A sum of squares for an Anderson impurity model on a triangle

The operator cᵢσ removes an electron of spin σ, with nᵢσ = c†ᵢσcᵢσ and nᵢ = nᵢ↑ + nᵢ↓. Summing over both spins, over all sites and over the bonds 1–2, 1–3, 2–3, H = −Σ t(c†ᵢσcⱼσ + h.c.) + Σ U nᵢ↑nᵢ↓ + Σ ε nᵢ. There are N particles. Enclose the lowest eigenvalue E₀ for
  (a) t = 1 on 1–3 and 2 elsewhere; U = 2 on site 1 and 0 elsewhere; ε = −2 on site 1 and 0 elsewhere; N = 3
  (b) t = 1; U = 4 on site 1 and 0 elsewhere; ε = −4 on site 1 and 0 elsewhere; N = 4

Bounds are rounded outwards (lower ones down, upper ones up). Unless stated otherwise, percentages come from the rounded numbers as printed.

(a) The aim is to write the energy as a constant plus squares A†A, whose means cannot be negative. H is unchanged by complex conjugation and ↑ ↔ ↓. Average the ground state over the group that these generate, and write ≃ between operators that then have equal means. Then H ≃ −4n₁↑ − 8c†₁↑c₂↑ − 4c†₁↑c₃↑ − 8c†₂↑c₃↑ + 2n₁↑n₁↓. Take
  A₁ = 6c†₁↑ + 7c†₂↑ + 6c†₃↑
    A₁†A₁ = 121 − 36n₁↑ − 49n₂↑ − 36n₃↑ − (42c†₁↑c₂↑ + 36c†₁↑c₃↑ + 42c†₂↑c₃↑ + h.c.) ≃ 121 − 36n₁↑ − 49n₂↑ − 36n₃↑ − 84c†₁↑c₂↑ − 72c†₁↑c₃↑ − 84c†₂↑c₃↑
  A₂ = n₁↓ + 8n₂↓ + 4n₃↓ − 4c†₂↓c₁↓ − 6c†₂↓c₃↓ + 3c†₃↓c₁↓ − 6c†₃↓c₂↓ (a G condition, as squares of one-body operators are called)
    A₂†A₂ = 26n₁↓ + 100n₂↓ + 52n₃↓ − n₁↓n₃↓ − 8n₂↓n₃↓ − (50c†₁↓c₂↓ − 36c†₁↓c₃↓ + 72c†₂↓c₃↓ − 2n₃↓c†₁↓c₂↓ + h.c.) ≃ 26n₁↑ + 100n₂↑ + 52n₃↑ − 100c†₁↑c₂↑ + 72c†₁↑c₃↑ − 144c†₂↑c₃↑ − n₁↑n₃↑ − 8n₂↑n₃↑ + 4n₃↑c†₁↑c₂↑
  A₃ = c†₁↓c₂↓ − n₁↑n₁↓
    A₃†A₃ = n₂↓ + n₁↑n₁↓ − n₁↓n₂↓ − (n₁↑c†₁↓c₂↓ + h.c.) ≃ n₂↑ + n₁↑n₁↓ − n₁↑n₂↑ − 2n₁↑c†₁↓c₂↓
  A₄ = 8c†₁↑c†₁↓ + c†₁↑c†₂↓ (a Q condition, as squares of pairs c†c† are called)
    A₄†A₄ = 65 − 65n₁↑ − 64n₁↓ − n₂↓ + 64n₁↑n₁↓ + n₁↑n₂↓ − (8c†₁↓c₂↓ − 8n₁↑c†₁↓c₂↓ + h.c.) ≃ 65 − 129n₁↑ − n₂↑ − 16c†₁↑c₂↑ + 64n₁↑n₁↓ + n₁↑n₂↓ + 16n₁↑c†₁↓c₂↓
  (Σn − 3) ≃ −3 + 2n₁↑ + 2n₂↑ + 2n₃↑, whose mean is 0
Let W = 5A₁†A₁ + A₂†A₂ + 16A₃†A₃ + 2A₄†A₄ + 64(Σn − 3), and compare it with the energy term by term:
operator | coefficient in W | in 72H
c†₁↑c₂↑ | 5·(−84) − 100 + 2·(−16) = −552 | −576
c†₁↑c₃↑ | 5·(−72) + 72 = −288 | −288
c†₂↑c₃↑ | 5·(−84) − 144 = −564 | −576
n₁↑n₁↓ | 16 + 2·64 = 144 | 144
n₁↑ | 5·(−36) + 26 + 2·(−129) + 64·2 = −284 | −288
n₂↑ | 5·(−49) + 100 + 16 + 2·(−1) + 64·2 = −3 | 0
n₃↑ | 5·(−36) + 52 + 64·2 = 0 | 0
n₁↑n₃↑ | −1 | 0
n₂↑n₃↑ | −8 | 0
n₃↑c†₁↑c₂↑ | 4 | 0
n₁↑n₂↑ | 16·(−1) = −16 | 0
n₁↑c†₁↓c₂↓ | 16·(−2) + 2·16 = 0 | 0
n₁↑n₂↓ | 2 | 0
1 | 5·121 + 2·65 + 64·(−3) = 543 | 0
So 72H ≃ W − 543 − 4n₁↑ + 3n₂↑ − 24c†₁↑c₂↑ − 12c†₂↑c₃↑ + 16n₁↑n₂↑ − 2n₁↑n₂↓ + n₁↑n₃↑ + 8n₂↑n₃↑ − 4n₃↑c†₁↑c₂↑. As ⟨W⟩ ≥ 0 and products of n's have means in [0, 1] and the other terms in [−½, ½], E₀ ≥ (−543 − 4 − 12 − 6 − 2 − 2)/72 = −569/72 ≥ −7.9028.

For an upper bound, take the state (unnormalized; a ket lists its sites' occupations 0, ↑, ↓ or 2, and its own creation operators stand in the order of those sites, ↑ before ↓):
  4|2↑0⟩ + 5|20↑⟩ − 5|↑20⟩ − 4|↑↑↓⟩ + 6|↑↓↑⟩ − 5|↑02⟩ − 2|↓↑↑⟩ + 2|02↑⟩ − 2|0↑2⟩ on sites 1, 2 and 3, with ⟨c†₁↑c₂↑⟩ = 32/155, ⟨c†₁↓c₂↓⟩ = ⟨c†₂↓c₃↓⟩ = 54/155, ⟨c†₁↑c₃↑⟩ = −26/155, ⟨c†₁↓c₃↓⟩ = ⟨n₁↓⟩ = 9/31, ⟨c†₂↑c₃↑⟩ = 14/31, ⟨n₁↑n₁↓⟩ = 41/155, ⟨n₁↑⟩ = 143/155
This gives −4·(32/155) − 8·(54/155) − 2·(−26/155) − 2·(9/31) − 4·(14/31) = −878/155 from the hopping, 2·(41/155) = 82/155 from the interaction and −2·(143/155) − 2·(9/31) = −376/155 from the site terms. So ⟨H⟩ = −1172/155 ≤ −7.5612.

Hence −7.9028 ≤ E₀ ≤ −7.5612, a gap of 6.0% of the energy that the trial state gains by hopping (5.665). Numerically (uncertified) E₀ ≈ −7.5781, so the lower bound has 95% of the slack. Of the unrounded lower bound's slack in the ground state, in shares rounded to add up, the squares in turn hold 3%, 7%, 8%, 15%, and the leftover terms 67%.

(b) H is unchanged by complex conjugation, ↑ ↔ ↓ and the site permutation (2 3). Average the ground state over the group that these generate, and write ≃ between operators that then have equal means. Then H ≃ −8n₁↑ − 8c†₁↑c₂↑ − 4c†₂↑c₃↑ + 4n₁↑n₁↓. Take
  A₁ = c†₁↑ + c†₂↑ + c†₃↑
    A₁†A₁ = 3 − n₁↑ − n₂↑ − n₃↑ − (c†₁↑c₂↑ + c†₁↑c₃↑ + c†₂↑c₃↑ + h.c.) ≃ 3 − n₁↑ − 2n₂↑ − 4c†₁↑c₂↑ − 2c†₂↑c₃↑
  A₂ = c†₁↑c†₁↓ (a Q condition)
    A₂†A₂ = 1 − n₁↑ − n₁↓ + n₁↑n₁↓ ≃ 1 − 2n₁↑ + n₁↑n₁↓
  (Σn − 4) ≃ −4 + 2n₁↑ + 4n₂↑, whose mean is 0
Let W = 2A₁†A₁ + 4A₂†A₂ + (Σn − 4):
operator | in W | in H
c†₁↑c₂↑ | 2·(−4) = −8 | −8
c†₂↑c₃↑ | 2·(−2) = −4 | −4
n₁↑n₁↓ | 4 | 4
n₁↑ | 2·(−1) + 4·(−2) + 2 = −8 | −8
n₂↑ | 2·(−2) + 4 = 0 | 0
1 | 2·3 + 4 − 4 = 6 | 0
So H ≃ W − 6. As ⟨W⟩ ≥ 0, E₀ ≥ −6.

For an upper bound, take the state:
  |220⟩ + |2↑↓⟩ − |2↓↑⟩ + |202⟩ on sites 1, 2 and 3, with ⟨c†₁↑c₂↑⟩ = ⟨c†₁↓c₂↓⟩ = ⟨c†₁↑c₃↑⟩ = ⟨c†₁↓c₃↓⟩ = 0, ⟨c†₂↑c₃↑⟩ = ⟨c†₂↓c₃↓⟩ = 1/2, ⟨n₁↑n₁↓⟩ = ⟨n₁↑⟩ = ⟨n₁↓⟩ = 1
This gives −4·(1/2) = −2 from the hopping, 4 from the interaction and −8 from the site terms. So ⟨H⟩ = −6. The bounds meet, so E₀ = −6.